Weighted clusters for the spin-1/2 ring-exchange model on the stacked triangular lattice, J = (0.5, 1), K = 0.5

Spins 1/2 sit on the infinite stacked triangular lattice (identical layers directly above each other). Its 3D cell has one site (A), and A(1,0,0) is A shifted by (1,0,0) cells. Each cell's four bonds form two symmetry classes:
class 1, J₁ = 0.5: A–A(1,0,0), A–A(0,1,0), A–A(1,−1,0) (in a layer, making sheets)
class 2, J₂ = 1: A–A(0,0,1) (between layers, making chains)
H = Σ J Sᵢ·Sⱼ + K Σ R counts each bond once, with K = 0.5 and ħ = 1. Each cell has a term R on the rings A–A(0,0,1)–A(0,1,1)–A(0,1,0), A–A(0,0,1)–A(1,−1,1)–A(1,−1,0) and A–A(0,0,1)–A(1,0,1)–A(1,0,0). It is the cyclic permutation of the four spins plus its inverse. Bound the ground-state energy per site, e.

Bounds are rounded outwards (lower ones down, upper ones up), and a tiny safety margin can shift even round values. Unless stated otherwise, gaps and percentages come from the printed numbers.

Let c₁, c₂ be the means of ⟨S·S⟩ over each class and r that of ⟨R⟩ over the rings. Then e = 1.5 c₁ + c₂ + 1.5 r. One bond has S·S = −3/4, 1/4 at total spin 0, 1, with levels −0.375, 0.125 in class 1; −0.75, 0.25 in class 2. R lies between −2 and 2. Term by term, e ≥ −3 × 0.375 − 0.75 − 3 × 1 = −4.8750.

Any state bounds e from above. These repeat a unit along the given cell vectors, perhaps with commuting or disjoint gates on top, so that interval arithmetic can evaluate them on the infinite lattice.
optimized unit | repeated by | e ≤
six unentangled spins | (2,−1,0) (1,1,0) (0,0,2) | −0.5257
one 16-site cluster | (2,0,1) (2,−2,−1) (0,2,−2) | −0.7676
one 10-site cluster joined by two 4-site and one 2-site gate | (2,0,−1) (1,0,2) (1,−2,0) | −0.8647

For Anderson's cluster bound, spread one cell's total couplings, 1.5 for c₁, 1 for c₂ and 1.5 for r, over the matching terms in a cluster, to make an operator W. Averaged over its symmetry copies, ⟨W⟩ = e in the ground state, so e ≥ λ for its lowest eigenvalue λ. The weights can be tuned, and other terms added with weights that cancel over equivalent places, since neither changes that average. These are six of 39 clusters tried with tuned weights, each the best trade-off of bound and simplicity in its size range, except V, picked as a weaker contrast:
I, a class-1 bond with four of its twelve neighbours: A, A(1,0,0), A(0,0,1), A(0,0,−1), A(1,0,1), A(1,0,−1)
II, a square with four of its 20 neighbours: A, A(1,0,0), A(1,0,1), A(0,0,1), A(0,1,0), A(1,−1,0), A(0,1,1), A(1,−1,1)
III, a class-1 triangle with six of its 15 neighbours: A, A(1,0,0), A(0,1,0), A(0,0,1), A(0,0,−1), A(1,0,1), A(1,0,−1), A(0,1,1), A(0,1,−1)
IV, a class-1 bond with six of its twelve neighbours and four further sites: A, A(1,0,0), A(0,1,0), A(1,−1,0), A(0,0,1), A(0,0,−1), A(1,0,1), A(1,0,−1), A(0,1,1), A(0,1,−1), A(1,−1,1), A(1,−1,−1)
V, a class-1 triangle with nine of its 15 neighbours: A, A(1,0,0), A(0,1,0), A(1,1,0), A(1,−1,0), A(−1,1,0), A(0,0,1), A(0,0,−1), A(1,0,1), A(1,0,−1), A(0,1,1), A(0,1,−1)
VI, a square with eight of its 20 neighbours and four further sites: A, A(1,0,0), A(1,0,1), A(0,0,1), A(0,1,0), A(1,−1,0), A(0,1,1), A(1,−1,1), A(0,0,−1), A(1,0,−1), A(0,0,2), A(1,0,2), A(0,1,−1), A(1,−1,−1), A(0,1,2), A(1,−1,2)

The table has certified lower bounds on e, with the number of free weights in brackets. The gap is from a row's best bound to the best trial state's energy, relative to 1.2397, that state's depth below the infinite-temperature energy 0.375.
cluster | sites | bonds by class | equal weights | tuned weights | added pair terms | added four-site terms | gap | seconds
I | 6 | 3+4 | −3.3751 | −3.3751 (1) | none free | none free | 203% | 0.1
II | 8 | 10+4 | −2.4825 | −2.2156 (3) | −2.1913 (4) | −2.1062 (13) | 100% | 0.6
III | 9 | 9+6 | −2.0489 | −2.0473 (1) | none free | −2.0438 (3) | 95% | 0.2
IV | 12 | 15+8 | −1.9331 | −1.8581 (5) | −1.8301 (10) | −1.7972 (94) | 75% | 3
V | 12 | 15+6 | −1.9813 | −1.9154 (2) | −1.9072 (3) | −1.7837 (25) | 74% | 1
VI | 16 | 20+12 | −1.9241 | −1.7564 (9) | −1.7346 (20) | not run | 70% | 16
On VI, tuned weights close 16% of the gap from −1.9241 and added pair terms 2.1%.

Number the sites of VI from 1 to 16. Each row's terms share its weight evenly.
for | terms | equal weight | mean in a ground state of that W | tuned weight
c₁ | 1–2, 3–4 | 0.15 | −0.189 | 0.39
c₁ | 1–5, 1–6, 2–5, 2–6, 3–7, 3–8, 4–7, 4–8 | 0.6 | −0.164 | 1.42
c₁ | 9–10, 11–12 | 0.15 | −0.282 | −0.24
c₁ | 9–13, 9–14, 10–13, 10–14, 11–15, 11–16, 12–15, 12–16 | 0.6 | −0.154 | −0.07
c₂ | 1–4, 2–3 | 1/6 | −0.214 | 0.37
c₂ | 1–9, 2–10, 3–12, 4–11 | 1/3 | −0.013 | 0.44
c₂ | 5–7, 6–8 | 1/6 | −0.027 | 0.07
c₂ | 5–13, 6–14, 7–15, 8–16 | 1/3 | −0.443 | 0.12
r | 1–4–3–2 | 0.1 | −0.403 | 0.21
r | 4–11–12–3, 9–1–2–10 | 0.2 | −0.438 | 0.24
r | 1–4–7–5, 1–4–8–6, 5–7–3–2, 6–8–3–2 | 0.4 | −0.649 | 0.53
r | 4–11–15–7, 4–11–16–8, 7–15–12–3, 8–16–12–3, 9–1–5–13, 9–1–6–14, 13–5–2–10, 14–6–2–10 | 0.8 | −1.354 | 0.52
Equal weights let r be −1.354 on 4–11–15–7 but −0.403 on the equivalent 1–4–3–2. Tuning gives these two terms the weights 0.065 and 0.21, and both means become −0.880 in a mixture of the tuned W's lowest states. For total Sᶻ = 0, 1, 2, 3, 4, W's lowest levels are −1.7566, −1.7498, −1.7331, −1.7216, −1.5947, and no other sector goes below the least of them. With these rounded weights, interval Cholesky factorization proves W ≥ −1.7567, so e ≥ −1.7567. The table's −1.7564 comes from a separate certificate, with the weights tuned to seven decimals.

That optimum still tells apart operators that the lattice makes equivalent. Added terms equalize the sets (a), (b) and (c) in turn, each the best of up to four tried, using six of the eleven further free weights.
set | added terms | mean just before its turn | weight
(a) | S·S on 1–3, 2–4 | −0.013 | −0.149
(a) | S·S on 1–7, 1–8, 2–7, 2–8, 3–5, 3–6, 4–5, 4–6 | 0.033 | 0.337
(a) | S·S on 1–10, 2–9, 3–11, 4–12 | −0.004 | −0.173
(a) | S·S on 1–13, 1–14, 2–13, 2–14, 3–15, 3–16, 4–15, 4–16 | 0.043 | 0.171
(a) | S·S on 5–9, 5–10, 6–9, 6–10, 7–11, 7–12, 8–11, 8–12 | 0.028 | −0.186
(b) | S·S on 1–11, 2–12, 3–10, 4–9 | −0.057 | 0.142
(b) | S·S on 5–15, 6–16, 7–13, 8–14 | −0.162 | −0.142
(c) | S·S on 5–6, 7–8 | 0.044 | 0.05
(c) | S·S on 13–14, 15–16 | −0.004 | −0.05
The twelve earlier weights are now 0.139, 1.456, −0.181, 0.086, 0.358, 0.439, 0.123, 0.08, 0.192, 0.224, 0.528, 0.556. With this rounding, W ≥ −1.7352, so e ≥ −1.7352, a gain of 0.0215. With unrounded weights, the three steps bring 57%, 38% and 5% of the gain. The table's −1.7346 comes from a separate certificate, with all 20 free weights tuned to seven decimals.

The best lower bound is the table's entry for VI with added pair terms, whose certificate isn't printed. So −1.7346 ≤ e ≤ −0.8647, which is 0.3390 to 1.2089 below the unentangled state's −0.5257. Diagonalizing 16 sites with periods (2,0,1) (2,−2,−1) (0,2,−2) gives an uncertified −1.1295.
uncertified mean | optimum of cluster VI | best trial state | difference × coefficient in e
c₁ | −0.1943 | −0.0699 | 0.1866
c₂ | −0.1393 | −0.1909 | −0.0516
r | −0.8692 | −0.3792 | 0.7350
The last column adds up to 0.8700, which differs from cluster VI's gap of 0.8699 owing to rounding.

Retuning cluster IV, without added terms, at other values of K gives these bounds, beside its uncertified means:
K | e ≥ | c₁ | c₂ | r
−0.1 | −0.8651 | −0.18 | −0.36 | 0.76
0.1 | −0.7461 | −0.17 | −0.23 | −0.88
0.3 | −1.2944 | −0.15 | −0.23 | −0.93
0.7 | −2.4254 | −0.14 | −0.22 | −0.95
0.9 | −2.9943 | −0.14 | −0.22 | −0.95
1.3 | −4.1337 | −0.14 | −0.22 | −0.95
Used as a trial state at another K, the original ground state has energy e + (3r)(K − 0.5), which can't be below that row's bound. Since e ≤ −0.8647, K = 1.3 gives r ≥ (−4.1337 + 0.8647)/2.4 ≥ −1.363 and K = 0.1 gives r ≤ (−0.7461 + 0.8647)/(−1.2) ≤ −0.098.